Bounds from closed walks for the mass-imbalanced Hubbard model on a chain with four-rings and five sites per cell at n = 1

Spin-½ electrons move on an infinite one-dimensional lattice with sites A, B, C, D and E in each cell. Each cell's bonds, with the far end's cell offset in brackets, are of four types:
  α: A–E
  β: B–C, B–D
  γ: C–E, D–E
  δ: A–A(1)
Coordination numbers are 3 for A and E, and 2 for B, C and D.

  H = Σ_bonds [−t↑ T↑_ij − t↓ T↓_ij] + Σ_sites U d_i,

with T↑_ij = c†_i↑ c_j↑ + h.c., T↓_ij = c†_i↓ c_j↓ + h.c., n_i = n_i↑ + n_i↓ and d_i = n_i↑ n_i↓. Here t↑ = 1, t↓ = 0.4 and U = 2. There is n = 1 electron per site, with any magnetization, and e is the ground-state energy per site. What do closed walks prove about e and ⟨d⟩?

Bounds are rounded outwards (lower ones down, upper ones up). Gaps come from the printed bounds, as does the percentage after “at least”, which is rounded down.

The Langer–Mattis bound. The lattice is bipartite, so averaging over particle–hole conjugation makes every ⟨n_iσ⟩ = ½. Then b_iσ = (2n_i,−σ − 1)c_iσ has {b, b†} = 1 and ⟨{c, b†}⟩ = 0, so c and b obey Pauli's principle as two orbitals would. Since d = (c†b + b†c)/4 + n_σ/2, H is quadratic in them apart from U/4 per site, and a level ε of the spin-up hopping matrix gives the block [[ε, 5/14], [5/14, 0]] for spin up and 0.4 times that for spin down, with U shared in the ratio of the hoppings. Filling the negative levels gives
  e ≥ 0.5 − avg √(0.49ε² + 0.25),
where avg is the mean over that matrix's spectrum. The Fermi sea of the mean hopping in a staggered magnetic field ±Δ has ⟨d_i⟩ = ¼ − m_i², m_i being its staggered shift of ⟨n_i↑⟩. With |U|m² ≥ 2Δm − Δ²/|U|,
  e ≤ 0.5 + Δ²/2 − avg √(0.49ε² + Δ²).

At wave number k the levels solve ε⁵ + (2 cos k)ε⁴ − 5ε³ − (8 cos k)ε² + 2ε = 0. Let w count the walks of j steps to each site. Then Σw², averaged over the start, is M_2j = avg ε^2j.
  From A, by j:
    1: 1 on A(−1), E, A(1). Σw² = 3.
    2: 3 on A; 1 on A(−2), E(−1), C, D, E(1), A(2). Σw² = 15.
    3: 5 on A(−1), E, A(1); 2 on B; 1 on A(−3), E(−2), C(−1), D(−1), C(1), D(1), E(2), A(3). Σw² = 87.
    4: 15 on A; 7 on A(−2), E(−1), C, D, E(1), A(2); 2 on B(−1), B(1); 1 on A(−4), E(−3), C(−2), D(−2), C(2), D(2), E(3), A(4). Σw² = 535.
  From B, by j:
    1: 1 on C, D. Σw² = 2.
    2: 2 on B, E. Σw² = 8.
    3: 4 on C, D; 2 on A. Σw² = 36.
    4: 10 on E; 8 on B; 2 on A(−1), A(1). Σw² = 172.
    5: 18 on C, D; 14 on A; 2 on A(−2), E(−1), E(1), A(2). Σw² = 860.
    6: 50 on E; 36 on B; 18 on A(−1), A(1); 2 on A(−3), E(−2), C(−1), D(−1), C(1), D(1), E(2), A(3). Σw² = 4476.
  From C (and likewise D), by j:
    1: 1 on B, E. Σw² = 2.
    2: 2 on C, D; 1 on A. Σw² = 9.
    3: 5 on E; 4 on B; 1 on A(−1), A(1). Σw² = 43.
    4: 9 on C, D; 7 on A; 1 on A(−2), E(−1), E(1), A(2). Σw² = 215.
    5: 25 on E; 18 on B; 9 on A(−1), A(1); 1 on A(−3), E(−2), C(−1), D(−1), C(1), D(1), E(2), A(3). Σw² = 1119.
    6: 43 on A, C, D; 11 on A(−2), E(−1), E(1), A(2); 2 on B(−1), B(1); 1 on A(−4), E(−3), C(−2), D(−2), C(2), D(2), E(3), A(4). Σw² = 6047.
  From E, by j:
    1: 1 on A, C, D. Σw² = 3.
    2: 3 on E; 2 on B; 1 on A(−1), A(1). Σw² = 15.
    3: 5 on A, C, D; 1 on A(−2), E(−1), E(1), A(2). Σw² = 79.
    4: 15 on E; 10 on B; 7 on A(−1), A(1); 1 on A(−3), E(−2), C(−1), D(−1), C(1), D(1), E(2), A(3). Σw² = 431.
    5: 29 on A; 25 on C, D; 9 on A(−2), E(−1), E(1), A(2); 2 on B(−1), B(1); 1 on A(−4), E(−3), C(−2), D(−2), C(2), D(2), E(3), A(4). Σw² = 2431.
Carried on to j = 6, this gives M_2 = (3 + 2 + 2 × 2 + 3)/5 = 2.4, M_4 = (15 + 8 + 2 × 9 + 15)/5 = 11.2, M_6 = (87 + 36 + 2 × 43 + 79)/5 = 57.6, M_8 = (535 + 172 + 2 × 215 + 431)/5 = 313.6, M_10 = 1782.4 and M_12 = 10489.6.

In x = ε², the square root has negative even derivatives and positive odd ones. So Gauss's quadrature overestimates its mean, and Radau's, with an extra node at x = 0, underestimates it.
  One Gauss node, at M_2: e ≥ 0.5 − √(0.49 × 2.4 + 0.25) ≥ −0.6942.
  One Radau node, at M_4/M_2 = 14/3 with weight M_2²/M_4 = 18/35, and Δ = 0.7: 0.5 + 0.245 − (17/35) × 0.7 − (18/35)√(0.49 × 14/3 + 0.49) gives e ≤ −0.4519.
More nodes are zeros of the orthogonal polynomials P_(j+1) = εP_j − a_j P_(j−1), with a_j = 2.4, 34/15, 50/51, 234/85, 629/390, 155/78. Each sum is of weight × square root, and its bound is certified from unrounded values.
  Gauss, to M_6: 17x² − 96x + 40 = 0 at 0.45301 and 5.19405; 0.58933 × 0.68700 + 0.41067 × 1.67185 ≈ 1.09145, so e ≥ −0.5915.
  Radau, to M_8, Δ = 0.67: 5x² − 42x + 76 = 0 at 2.63795 and 5.76205; 0.41052 × 0.67000 + 0.31900 × 1.31966 + 0.27048 × 1.80895 ≈ 1.18530, so e ≤ −0.4608.
  Gauss, to M_10: 78x³ − 781x² + 1896x − 296 = 0 at 0.16748, 3.66813 and 6.17722; 0.48626 × 0.57625 + 0.34072 × 1.43087 + 0.17302 × 1.81020 ≈ 1.08093, so e ≥ −0.5810.
  Radau, to M_12, Δ = 0.67: x³ − 12x² + 41x − 34 = 0 at 1.22154, 4.28917 and 6.48929; 0.36471 × 0.67000 + 0.18653 × 1.02345 + 0.33635 × 1.59706 + 0.11241 × 1.90490 ≈ 1.18656, so e ≤ −0.4621.
Walks of 16 steps give −0.5792 ≤ e ≤ −0.4623, and of 24 or 32 steps give −0.5789 ≤ e ≤ −0.4623, in <0.1 s. By Radau's rule the lower formula is at most −0.5788.

Anderson's bound instead spreads one cell of H − μN over equivalent terms of an operator h on the sites A0 B0 C0 D0 E0 A1 (I) and A0 A1 C1 D1 E1 A2 (II), numbered from 1, and takes its lowest level over all particle numbers. Sites are named by position, so B1 is site B of cell 1. The best weights, at μ = 1, round to
  h on I = −0.18 T↓_15 − 0.8(T↓_23 + T↓_24)/2 − 0.79(T↓_35 + T↓_45)/2 − 0.01 T↓_16 − 0.39 T↑_15 − 2(T↑_23 + T↑_24)/2 − 1.93(T↑_35 + T↑_45)/2 − 0.04 T↑_16 + 0.02 d_1 − 0.02 d_6 + 2 d_2 + 3.99(d_3 + d_4)/2 + 1.62 d_5 − 0.01 n_1 + 0.01 n_6 − n_2 − 1.99(n_3 + n_4)/2 − 0.81 n_5.
  h on II = −0.22 T↓_25 − 0.01(T↓_35 + T↓_45)/2 − 0.39(T↓_12 + T↓_26)/2 − 0.61 T↑_25 − 0.07(T↑_35 + T↑_45)/2 − 0.96(T↑_12 + T↑_26)/2 + 2 d_2 + 0.01(d_3 + d_4)/2 + 0.38 d_5 − n_2 − 0.01(n_3 + n_4)/2 − 0.19 n_5.
With 0, 1, 2, … electrons the lowest levels are about 0.00, −2.93, −4.36, −5.08, −5.65, −5.732, −5.729, −5.732, −5.65, −5.07, −4.36, −2.92, 0.01 on I; 0.00, −1.57, −1.94, −2.020, −2.028, −2.032, −2.033, −2.033, −2.033, −2.029, −1.95, −1.58, −0.01 on II. The proved minima give e ≥ [−5.7323 − 2.0327 + 1 × 5]/5 = −0.5530. A separate certificate, not shown, has less rounded coefficients, and its own minima over all particle numbers give −0.5522.
Below, U varies, and the best bounds' gap is relative to |upper bound|.
U | Langer–Mattis | cluster | upper bound | gap
0.5 | −0.7682 | −0.7871 | −0.7379 | 4.1%
1 | −0.6942 | −0.6966 | −0.6318 | 9.9%
2 | −0.5789 | −0.5522 | −0.4623 | 19%
4 | −0.4228 | −0.3692 | −0.2743 | 35%
8 | −0.2615 | −0.2071 | −0.1442 | 44%
The cluster is better at U = 2, 4 and 8. At large U the two formulas tend to −2.352/|U| and −1.176/|U|.

At U = 2, a matrix-product state of bond dimension 100 improves the upper bound to −0.5097, so at least 40% of the gap between the two 32-step bounds lies on the upper side. Thus −0.5522 ≤ e ≤ −0.5097. The lower bound comes from the separate certificate for the cluster. Since e is concave in U with slope ⟨d⟩, the chord to U = 4 gives ⟨d⟩ ≥ (−0.3692 + 0.5097)/2 ≥ 0.070, and that to U = 0.5 gives ⟨d⟩ ≤ (−0.5097 + 0.7682)/1.5 ≤ 0.173. Uncertified, the lower formula's slope is 0.100, and the best trial state has 0.120.